A one-dimensional cluster A₆B with contact forces

The real line holds six bosons A of mass 1 and one particle B of mass 2. H = Σpᵢ²/2mᵢ + Σgᵢⱼδ(xᵢ − xⱼ) over 21 pairs (ħ = 1), where g(AA) = −1 and g(AB) = −2. Is A₆B stable, and where is the bottom E of its spectrum?

Decimal bounds, including those on the margin of stability, are rounded outwards (lower ones down, upper ones up). Percentages come from the printed bounds.

A pair of reduced mass μ has the cusp exp(−κ|x|), with κ = −μg: κ(AA) = 1 × 1/2 = 1/2 and κ(AB) = 2 × 2/3 = 4/3. So A₂ is bound at −½ × 1/2 × 1 = −1/4 and AB is bound at −½ × 4/3 × 2 = −4/3.

Hall–Post: the internal kinetic energy is the sum of the pairs' relative ones with weights (mᵢ + mⱼ)/8, and each weight divides that pair's energy. That gives E ≥ −15 × (1/4)/(1/4) − 6 × (4/3)/(3/8) = −109/3 ≥ −36.3334.

Barta: E is at least the least Hψ/ψ of any positive ψ. The product ψ of the 21 cusps cancels every δ, and decays in each gap at the rate a = Σκ of the pairs spanning it. With vᵢ = −∂ᵢ ln ψ/mᵢ, the four orderings up to reflection have
ordering | a | v | Hψ/ψ = −Σ½mv² | probability
AAAAAAB | 23/6, 20/3, 17/2, 28/3, 55/6, 8 | −23/6, −17/6, −11/6, −5/6, 1/6, 7/6, 4 | −529/72 − 289/72 − 121/72 − 25/72 − 1/72 − 49/72 − 16 = −361/12 | 391/2945
AAAAABA | 23/6, 20/3, 17/2, 28/3, 55/6, 23/6 | −23/6, −17/6, −11/6, −5/6, 1/6, 8/3, 23/6 | −529/72 − 289/72 − 121/72 − 25/72 − 1/72 − 64/9 − 529/72 = −1003/36 | 816/2945
AAAABAA | 23/6, 20/3, 17/2, 28/3, 20/3, 23/6 | −23/6, −17/6, −11/6, −5/6, 4/3, 17/6, 23/6 | −529/72 − 289/72 − 121/72 − 25/72 − 16/9 − 289/72 − 529/72 = −955/36 | 1122/2945
AAABAAA | 23/6, 20/3, 17/2, 17/2, 20/3, 23/6 | −23/6, −17/6, −11/6, 0, 11/6, 17/6, 23/6 | −529/72 − 289/72 − 121/72 − 121/72 − 289/72 − 529/72 = −313/12 | 616/2945
The least value, in AAAAAAB, proves E ≥ −361/12 ≥ −30.0834. The probabilities go as 1/Πa, halved for AAABAAA with no separate mirror image, and averaging gives E ≤ −2073/76 ≤ −27.2763.

The v need not be a gradient. Squaring ∂ᵢ + mᵢvᵢ proves E ≥ −max Σ½mv² whenever the separation speeds of two neighbours, before and after their exchange, add up to at least −2g: 2 for AA and 4 for AB. The optimum rounds to this, with v reversed and negated in mirror images.
ordering | v | Σ½mv²
AAAAAAB | −3.74, −2.74, −1.74, −0.74, 0.26, 1.26, 3.74 | 27.3504
AAAAABA | −3.8, −2.8, −1.8, −0.8, 0.2, 2.49, 4.01 | 27.34015
AAAABAA | −3.85, −2.85, −1.85, −0.85, 1.25, 2.96, 3.96 | 27.3291
AAABAAA | −3.9, −2.9, −1.9, 0, 1.9, 2.9, 3.9 | 27.23
In AAAABAA, for instance, AA has 2 × 1 = 2, AB has 2.1 + 1.9 = 4 with AAABAAA and BA has 1.71 + 2.29 = 4 with AAAAABA. Hence E ≥ −27.3504.

For an upper bound, let the rate in a gap depend freely on the two groups that it separates: a = 3.9 for A–A₅B, 7.7 for B–A₆, 6.7 for A₂–A₄B, 9 for AB–A₅, 8.5 for A₃–A₃B and 9.3 for A₂B–A₄.
ordering | probability | v | Σ½mv² | contacts Σga
AAAAAAB | 0.1413 | −3.9, −2.8, −1.8, −0.8, 0.3, 1.3, 3.85 | 29.18 | −3.9 − 6.7 − 8.5 − 9.3 − 9 − 15.4 = −52.8
AAAAABA | 0.2790 | −3.9, −2.8, −1.8, −0.8, 0.3, 2.55, 3.9 | 27.62 | −3.9 − 6.7 − 8.5 − 9.3 − 18 − 7.8 = −54.2
AAAABAA | 0.3747 | −3.9, −2.8, −1.8, −0.8, 1.3, 2.8, 3.9 | 26.68 | −3.9 − 6.7 − 8.5 − 18.6 − 13.4 − 3.9 = −55
AAABAAA | 0.2050 | −3.9, −2.8, −1.8, 0, 1.8, 2.8, 3.9 | 26.29 | −3.9 − 6.7 − 17 − 17 − 6.7 − 3.9 = −55.2
The unrounded entries give E ≤ −27.2925, and sums of 3, 8 and 24 such functions, which lack in–out correlation between identical particles, give −27.2968, −27.2974 and −27.2983 (0.44 s).

Against E ≤ −27.2983, relative gaps are 33% for Hall–Post, 10% for Barta and 0.064% for the unrounded v, whose bound is −27.3158 (10 ms). Uncertified, the optimum's multipliers (and the trial state) give probability 0.367 (0.374) to AAAABAA, 0.283 (0.280) to AAAAABA and 0.198 (0.203) to AAABAAA, the trial state's three likeliest orderings, while ⟨δ⟩ is 1.74 (1.75) for AA and 2.38 (2.36) for AB.

The same bound on the fragments gives thresholds of at least −18.7118 for A + A₅B, at least −12.3114 for A₂ + A₄B, −35/4 for B + A₆, at least −8.1147 for A₃ + A₃B, −19/3 for AB + A₅ and at least −6.1219 for A₂B + A₄. So A₆B is stable, by at least 8.5865, or about 31% of |E|.